Young-diagram inequalities for the SU(4) three-leg triangular strip

For each n ∈ ℤ, the sites aₙ, bₙ and cₙ have four states (colours), P swaps two sites, and

H = Σₙ [P(aₙ, aₙ₊₁) + P(bₙ, bₙ₊₁) + P(cₙ, cₙ₊₁) + P(aₙ, bₙ) + P(bₙ, cₙ) + P(bₙ, aₙ₊₁) + P(cₙ, bₙ₊₁)].

Bound the ground-state energy per cell, e, in exact rationals.

Bounds are rounded outwards (lower ones down, upper ones up), but values after ≈ are rounded to the nearest. The gap and percentages come from the printed bounds.

Averaged over n, let x = ⟨P(aₙ, aₙ₊₁) + P(cₙ, cₙ₊₁)⟩/2, y = ⟨P(bₙ, bₙ₊₁)⟩ and z = ⟨P(aₙ, bₙ) + P(bₙ, cₙ) + P(bₙ, aₙ₊₁) + P(cₙ, bₙ₊₁)⟩/4, so that e = 2x + y + 4z. A block here is two groups of sites, with one coupling inside each and one between them. The sum P(A) of all swaps in a group equals Σ(column − row) over the boxes of its Young diagram, which has at most four rows and is written by row lengths. The swaps across are P(A; B) = P(A ∪ B) − P(A) − P(B), and α⊗β → γ gives the diagrams of A, B and A ∪ B. A block's lowest level, averaged over its images under the lattice's symmetries, is a linear inequality on the means, and a linear program combines these.

Single bonds give x ≥ −1, y ≥ −1 and z ≥ −1, so e ≥ −2 − 1 − 4 = −7. Such blocks of three or four gain nothing in x, y and z alone.

Blocks of five sites:
- P(a₁, b₁, b₂, a₃; a₂) is least for [211]⊗[1] → [2111], at −5 + 2 = −3, so x + z ≥ −3/2 (the last optimum had −2).
- P(b₁, c₁, a₂, b₃; b₂) is least for [211]⊗[1] → [2111], at −5 + 2 = −3, so y + z ≥ −3/2 (was −2).
- P(a₁, c₁, a₂, b₂; b₁) is least for [211]⊗[1] → [2111], at −5 + 2 = −3, so y + 3z ≥ −3 (was −4).
Then e = 2(x + z) + (1/2)(y + z) + (1/2)(y + 3z) ≥ −3 − 3/4 − 3/2 = −21/4 = −5.25. An optimal point is x = −3/4, y = −3/4, z = −3/4.

Blocks of six sites:
- P(b₁, c₁, a₂, c₂, a₃; b₂) is least for [221]⊗[1] → [2211], at −5 + 2 = −3, tied with [311]⊗[1] → [3111], so y + 4z ≥ −3 (was −15/4).
- P(b₁, c₁, a₂, c₂, b₃; b₂) is least for [221]⊗[1] → [2211], at −5 + 2 = −3, tied with [311]⊗[1] → [3111], so 2y + 3z ≥ −3 (was −15/4).
Then e = 2(x + z) + (1/5)(y + 4z) + (2/5)(2y + 3z) ≥ −3 − 3/5 − 6/5 = −24/5 = −4.8. An optimal point is x = −9/10, y = −3/5, z = −3/5.

Bring in the uncoupled p = ⟨P(aₙ, bₙ₊₁) + P(bₙ, cₙ₊₁) + P(bₙ, aₙ₊₂) + P(cₙ, bₙ₊₂)⟩/4 and q = ⟨P(aₙ, aₙ₊₂) + P(cₙ, cₙ₊₂)⟩/2, which must cancel in the end:
- P(a₁, b₁, a₂, b₂, a₃) is least in [2111], at −1 − 2 − 3 + 1 = −5, so 2x + y + 4z + 2p + q ≥ −5.
- 2P(b₁, a₂, a₃; a₁, b₂) − P(a₁, b₂) is least for [111]⊗[2] → [2111], at 2(−5 + 3 − 1) − 1 = −7, tied with [21]⊗[11] → [2111] and [21]⊗[2] → [221], so 2x + 2y + 6z − p + 2q ≥ −7.
- 2P(a₁, a₃; a₂) − P(a₁, a₃) is least for [11]⊗[1] → [111], at 2(−3 + 1) − (−1) = −3, tied with [2]⊗[1] → [21], so 4x − q ≥ −3.
Then e = (1/15)(2x + y + 4z + 2p + q) + (2/15)(2x + 2y + 6z − p + 2q) + (4/15)(x + z) + (1/3)(4x − q) + (2/3)(y + 4z) ≥ −1/3 − 14/15 − 2/5 − 1 − 2 = −14/3 ≈ −4.6667. An optimal point is x = −5/6, y = −1/3, z = −2/3, p = 0, q = −1/3.

Bring in the uncoupled r = ⟨P(cₙ, aₙ₊₁)⟩ and t = ⟨P(aₙ, cₙ) + P(cₙ, aₙ₊₂)⟩/2, which must cancel in the end:
- 3P(a₁, c₁, a₃; b₁, a₂, b₂) + P(a₁, c₁, a₃) + 3P(b₁, a₂, b₂) is least for [21]⊗[111] → [2211], at 3(−5 − 0 + 3) + 0 + 3×(−3) = −15, tied with [21]⊗[21] → [2211] and [3]⊗[111] → [3111], so 6x + 3y + 18z + 6p + q + 3r + 2t ≥ −15.
- 4P(c₁, a₂, c₂, a₃; b₂) − P(c₁, a₂, c₂, a₃) is least for [211]⊗[1] → [2111], at 4(−5 + 2) − (−2) = −10, tied with [31]⊗[1] → [311] and [4]⊗[1] → [41], so −x + 8z − r − t ≥ −5.
- −3P(a₁, a₂, a₃; c₁) + P(a₁, a₂, a₃) is least for [111]⊗[1] → [211], at −3(−2 + 3) + (−3) = −6, tied with [21]⊗[1] → [31] and [3]⊗[1] → [4], so 2x + q − 3r − 6t ≥ −6.
- 3P(b₁, c₂, a₃; b₂) − P(b₁, c₂, a₃) is least for [111]⊗[1] → [1111], at 3(−6 + 3) − (−3) = −6, tied with [21]⊗[1] → [211] and [3]⊗[1] → [31], so 3y + 6z − 2p − r ≥ −6.
Then e = (7/46)(2x + 2y + 6z − p + 2q) + (9/184)(6x + 3y + 18z + 6p + q + 3r + 2t) + (5/92)(−x + 8z − r − t) + (199/552)(4x − q) + (1/138)(2x + q − 3r − 6t) + (31/92)(y + 4z) + (13/184)(3y + 6z − 2p − r) ≥ −49/46 − 135/184 − 25/92 − 199/184 − 1/23 − 93/92 − 39/92 = −213/46 ≈ −4.6304. An optimal point is x = −75/92, y = −13/23, z = −14/23, p = 3/46, q = −6/23, r = 12/23, t = 39/92.

All two-group blocks of up to six among seven consecutive sites (ordered a₁, b₁, c₁, a₂, …), with 9 unknowns, stay at −213/46. The uncoupled p, q, r and t were picked with hindsight, by trying subsets of the means in this program's certificate.

From above, take products of antisymmetrized blocks. A swap is −1 inside one, and between blocks its mean is the chance of equal colours. Periods of 1, 2, 3 and 4 cells were searched.
- Single sites, repeated every two cells: give colour 1 to a₁, c₁, colour 2 to b₁, colour 3 to a₂, c₂ and colour 4 to b₂. Then x = 0, y = 0 and z = 0, so e ≤ 0.
- Pairs, repeated every four cells: antisymmetrize a₁a₂ in colours {1, 2}, b₁c₁ in colours {3, 4}, b₂c₂ in colours {1, 2}, a₃a₄ in colours {3, 4}, b₃c₃ in colours {3, 4} and b₄c₄ in colours {1, 2}. Then x = (−2×1 + 6×0)/8 = −1/4, y = 0 and z = (8×0 + 4×1/2 − 4×1)/16 = −1/8, so e ≤ −1.
- Up to four sites, repeated every four cells: antisymmetrize a₁b₁c₁a₂ in a singlet, b₂c₂a₃b₃ in a singlet and c₃a₄b₄c₄ in a singlet. Then x = (−2×1 + 6×1/4)/8 = −1/16, y = (3×1/4 − 1)/4 = −1/16 and z = (−10×1 + 6×1/4)/16 = −17/32, so e ≤ −37/16 = −2.3125.

Numerically, weighted clusters of 8 sites certify e ≥ −4.124 (0.4 s for the best cluster tried), and a matrix-product state of bond dimension 32 certifies e ≤ −3.086 (16 s). The gap between the rational bounds −213/46 and −37/16 is 2.32, about 48% of the best upper bound's depth below the infinite-temperature energy of 1.75.

The matrix-product state has x = −0.467, y = 0.001, z = −0.539, p = 0.230, q = 0.174, r = −0.116 and t = 0.236 (uncertified).

With coupling J on the z bonds, e = 2x + y + 4Jz. Keep to coupled pairs. Other blocks then matter too:
- 2P(b₁, b₂; c₁) − P(b₁, b₂) is least for [11]⊗[1] → [111], at 2(−3 + 1) − (−1) = −3, tied with [2]⊗[1] → [21], so −y + 4z ≥ −3.

J | optimal x, y, z | e ≥
0 to 3/8 | −1, −1, −1/3 | −3 − (4/3)J
3/8 to 7/8 | −1, −3/4, −1/2 | −11/4 − 2J
7/8 to 3/2 | −9/10, −3/5, −3/5 | −12/5 − (12/5)J
3/2 to 4 | −3/4, 0, −3/4 | −3/2 − 3J